Completing the square for H₉⁸⁺ as a heptagonal umbrella

Nucleus 1 (charge 1) is at (0,0,0); nuclei 2–8 (charge 1) are at height z = −0.8, 2.3 from the z axis, at azimuths 0°, 360/7°, …, 2160/7°; nucleus 9 (charge 1) is at (0,0,2.4). They are held fixed. An electron in ℝ³, at distances r₁, …, r₉ from them, has H = −½Δ − 1/r₁ − … − 1/r₉ in atomic units. We bound its ground energy E from below by an inequality that holds point by point.

Bounds are rounded outwards (lower ones down, upper ones up). Gaps, and the percentages of them closed, come from the printed numbers.

For any real vector field F, ‖∇ψ + Fψ‖² ≥ 0 shows that E is at least the infimum of W = V + ½div F − ½|F|², V being H's potential. With unit vectors uᵢ pointing away from the nuclei, div uᵢ = 2/rᵢ. So F = u₁ + u₂ + u₃ + u₄ + u₅ + u₆ + u₇ + u₈ + u₉ cancels V exactly, but reaches |F| = 9 far away and proves only E ≥ −40.5.

The point group C₇v makes the sites within {2–8} equivalent. The distances are
site | to 1 | to 2–8 | to 9
1 | – | 2.44 (×7) | 2.4
2 | 2.44 | 1.996 (×2), 3.60 (×2), 4.48 (×2) | 3.94
9 | 2.4 | 3.94 (×7) | –

Keep those cusps but let F = Σ fᵢuᵢ weaken with tᵢ = rᵢ/(rᵢ + 2.5). Then V + ½div F = Σ [(fᵢ − Zᵢ)/rᵢ + ½uᵢ·∇fᵢ], Zᵢ being the charges. Tuning the coefficients, and then searching among round ones nearby, gives
f₁ = 1 − 1.2t₁ + 0.6t₁(t₂+t₃+t₄+t₅+t₆+t₇+t₈) − 0.4t₁t₉,
f₂ = 1 − 2.8t₂ − 4.6t₂² − 0.1t₂t₁ + 2.3t₂(t₃+t₈) + 2.7t₂(t₄+t₇) − 1.9t₂(t₅+t₆) + 0.4t₂t₉,
f₉ = 1 − 1.6t₉ − 2.1t₉² − 0.4t₉t₁ + 0.2t₉(t₂+t₃+t₄+t₅+t₆+t₇+t₈),
and the others by symmetry. Far away every t is 1, so Σ fᵢ = 3.6 + 7×0.1 + (−1.7) = 2.6 and W = −3.38. At some nearer points, in floating point, with W from the two rounded columns before it:
point | all tᵢ | all fᵢ | V + ½div F | ½F² | W
centroid | 0.12 0.48 0.48 0.48 0.48 0.48 0.48 0.48 0.52 | 1.08 0.12 0.12 0.12 0.12 0.12 0.12 0.12 −0.09 | −3.504 | 0.350 | −3.854
midway 2–3 | 0.47 0.29 0.29 0.52 0.61 0.64 0.61 0.52 0.60 | 1.30 0.61 0.61 −0.36 −0.14 0.38 −0.14 −0.36 −0.43 | −3.537 | 0.244 | −3.781
midway 1–9 | 0.32 0.55 0.55 0.55 0.55 0.55 0.55 0.55 0.32 | 1.32 −0.002 −0.002 −0.002 −0.002 −0.002 −0.002 −0.002 0.47 | −3.038 | 0.353 | −3.391
midway 1–2 | 0.33 0.33 0.43 0.53 0.58 0.58 0.53 0.43 0.55 | 1.20 0.51 0.15 −0.13 0.10 0.10 −0.13 0.15 −0.21 | −3.706 | 0.158 | −3.864
midway 2–4 | 0.40 0.42 0.26 0.42 0.54 0.59 0.59 0.54 0.58 | 1.23 0.11 0.69 0.11 −0.25 0.16 0.16 −0.25 −0.35 | −3.766 | 0.064 | −3.830
At a nucleus W stays finite, but can depend on the direction of approach: −3.81 ± 0.17 at 1, −3.77 ± 0.22 at 2 and −3.31 ± 0.61 at 9. The lowest value that a search finds is −4.006, at the distances 1.0, 2.3, 2.3, 2.3, 2.3, 2.3, 2.3, 2.3, 3.4 from the nuclei. Points prove nothing between them, so interval arithmetic covers space, up to symmetry, with about 30000 boxes, and proves W ≥ −4.01 in all of them and beyond. Hence E ≥ −4.01.

W is concave in the coefficients, so tuning them is a convex problem. The proved floors below come from unrounded coefficients, tuned with a penalty on their size and a margin far away to spare boxes; the last column is the optimum without those, on sample points and uncertified. If ten million boxes give no proof, the penalty is raised, and the table counts only the last try. Gaps are measured from the top of −3.8338 ≤ E ≤ −3.8311, which 17 Sturmian shells give in 2.1 s.
terms in fᵢ | coefficients | E ≥ | gap/(−E) | boxes | time | optimum
tᵢ | 3 | −5.38 | 40% | 2000 | 0.2 s | −5.31
up to tᵢ² | 6 | −4.54 | 19% | 300000 | 1.2 s | −4.52
up to tᵢ⁴ | 12 | −4.06 | 6.0% | 90000 | 0.6 s | −4.03
up to tᵢ², tᵢtⱼ | 15 | −3.894 | 1.6% | 8000000 | 66 s | −3.871
up to tᵢ³, tᵢtⱼ | 18 | −3.872 | 1.1% | 4000000 | 33 s | −3.860
up to tᵢ⁴, tᵢtⱼ, tᵢ²tⱼ, tᵢtⱼ² | 39 | −3.858 | 0.70% | 3000000 | 26 s | −3.839

From the optimum −4.52, two more powers of tᵢ close 71% of the gap, and the products tᵢtⱼ instead close 94%. In the second row, 56% of the optimum's Lagrange multipliers sit within 0.125 of {2–8}, where W swings over −4.01 ± 0.51 with the direction. With the products that swing is ± 0.19. Leaving out one product and its symmetric partners lowers the optimum −3.871 to −3.938 for t₁t₂ (2.44 apart), −3.920 for t₂t₉ (3.94 apart), −3.915 for t₁t₉ (2.4 apart) and −3.882 for t₂t₅ (4.48 apart), but widens the fourth row's optimal gap by under a fifth for t₂t₃ (1.996 apart) or t₂t₄ (3.60 apart).